Casimir bounds for a Heisenberg magnet on a ring of ten sites

Site i has spin sᵢ and spin vector Sᵢ (ħ = 1). Enclose the lowest eigenvalue E₀ of
  H = 3S₁·S₂ − S₁·S₁₀ + 3S₂·S₃ + 3S₃·S₄ + 2S₄·S₅ − S₅·S₆ + 2S₆·S₇ + 3S₇·S₈ + 3S₈·S₉ + 3S₉·S₁₀, with all spins 1/2

Bounds are rounded outwards (lower ones down, upper ones up). Percentages come from the rounded numbers as printed.

Giving each term its own lowest eigenvalue, E₀ ≥ −17. Larger blocks can do better, and the addition of angular momenta solves some of them.

If the spins of two groups of sites add up to p ≥ q, the scalar product of their spin vectors is at least −q(p + 1). Allowing stars (a site with some of its neighbours), write H as the sum of the left sides in
  −S₁·S₁₀ ≥ −1/4
  −S₅·S₆ ≥ −1/4
  S₃·S₄ ≥ −(1/2)·(3/2) = −3/4
  S₉·S₁₀ ≥ −3/4
  3S₂·(S₁ + S₃) ≥ −3·(1/2)·2 = −3
  2S₄·(S₃ + S₅) ≥ −2·(1/2)·2 = −2
  2S₇·(S₆ + S₈) ≥ −2
  S₈·(S₇ + S₉) ≥ −(1/2)·2 = −1
  2S₉·(S₈ + S₁₀) ≥ −2
The shared terms add up: 1 + 2 = 3 for S₃·S₄, S₉·S₁₀, S₈·S₉; 2 + 1 = 3 for S₇·S₈. So E₀ ≥ −12.

For an upper bound, take 3a + 3b + 3c + 2d, where a = (1,2)(3,4)(5,6)(7,8)(9,10), b = (1,2)(3,4)(5,10)(6,7)(8,9), c = (1,6)(2,3)(4,5)(7,8)(9,10), d = (1,2)(3,8)(4,5)(6,7)(9,10) are products of singlets (↑↓ − ↓↑)/√2. Between two of them, Sᵢ·Sⱼ is −3/4 or 3/4 times the overlap if their bonds link i to j in an odd or even number of steps, and otherwise 0. So
  ⟨a|H|a⟩ = (3/4)(−3 − 3 + 1 − 3 − 3) = −33/4
  ⟨a|b⟩ = 1/4, ⟨a|H|b⟩ = (3/16)(−3 − 3 + 1 − 2 − 3 − 3 − 3) = −3
  ⟨a|c⟩ = 1/4, ⟨a|H|c⟩ = (3/16)(−3 − 3 − 3 − 2 + 1 − 3 − 3) = −3
  ⟨a|d⟩ = 1/4, ⟨a|H|d⟩ = (3/16)(−3 − 3 − 2 + 1 − 2 − 3 − 3) = −45/16
  ⟨b|H|b⟩ = (3/4)(−3 − 3 − 2 − 3) = −33/4
  ⟨b|c⟩ = 1/16, ⟨b|H|c⟩ = (3/64)(−3 + 1 − 3 − 3 − 2 + 1 − 2 − 3 − 3 − 3) = −15/16
  ⟨b|d⟩ = 1/4, ⟨b|H|d⟩ = (3/16)(−3 − 3 − 2 − 2 − 3 − 3) = −3
  ⟨c|H|c⟩ = (3/4)(−3 − 2 − 3 − 3) = −33/4
  ⟨c|d⟩ = 1/4, ⟨c|H|d⟩ = (3/16)(−3 − 3 − 2 − 2 − 3 − 3) = −3
  ⟨d|H|d⟩ = (3/4)(−3 − 2 − 2 − 3) = −15/2
and ⟨H⟩ = [9·(−33/4) + 18·(−3) + 18·(−3) + 12·(−45/16) + 9·(−33/4) + 18·(−15/16) + 12·(−3) + 9·(−33/4) + 12·(−3) + 4·(−15/2)]/[9 + 18·(1/4) + 18·(1/4) + 12·(1/4) + 9 + 18·(1/16) + 12·(1/4) + 9 + 12·(1/4) + 4] = −3867/401 ≤ −9.6433.

Hence −12 ≤ E₀ ≤ −9.6433, a gap of 24% of the trial energy's depth below the spectrum's mean (at 0). Numerically (uncertified) E₀ ≈ −10.7600, so the lower bound has 53% of the slack.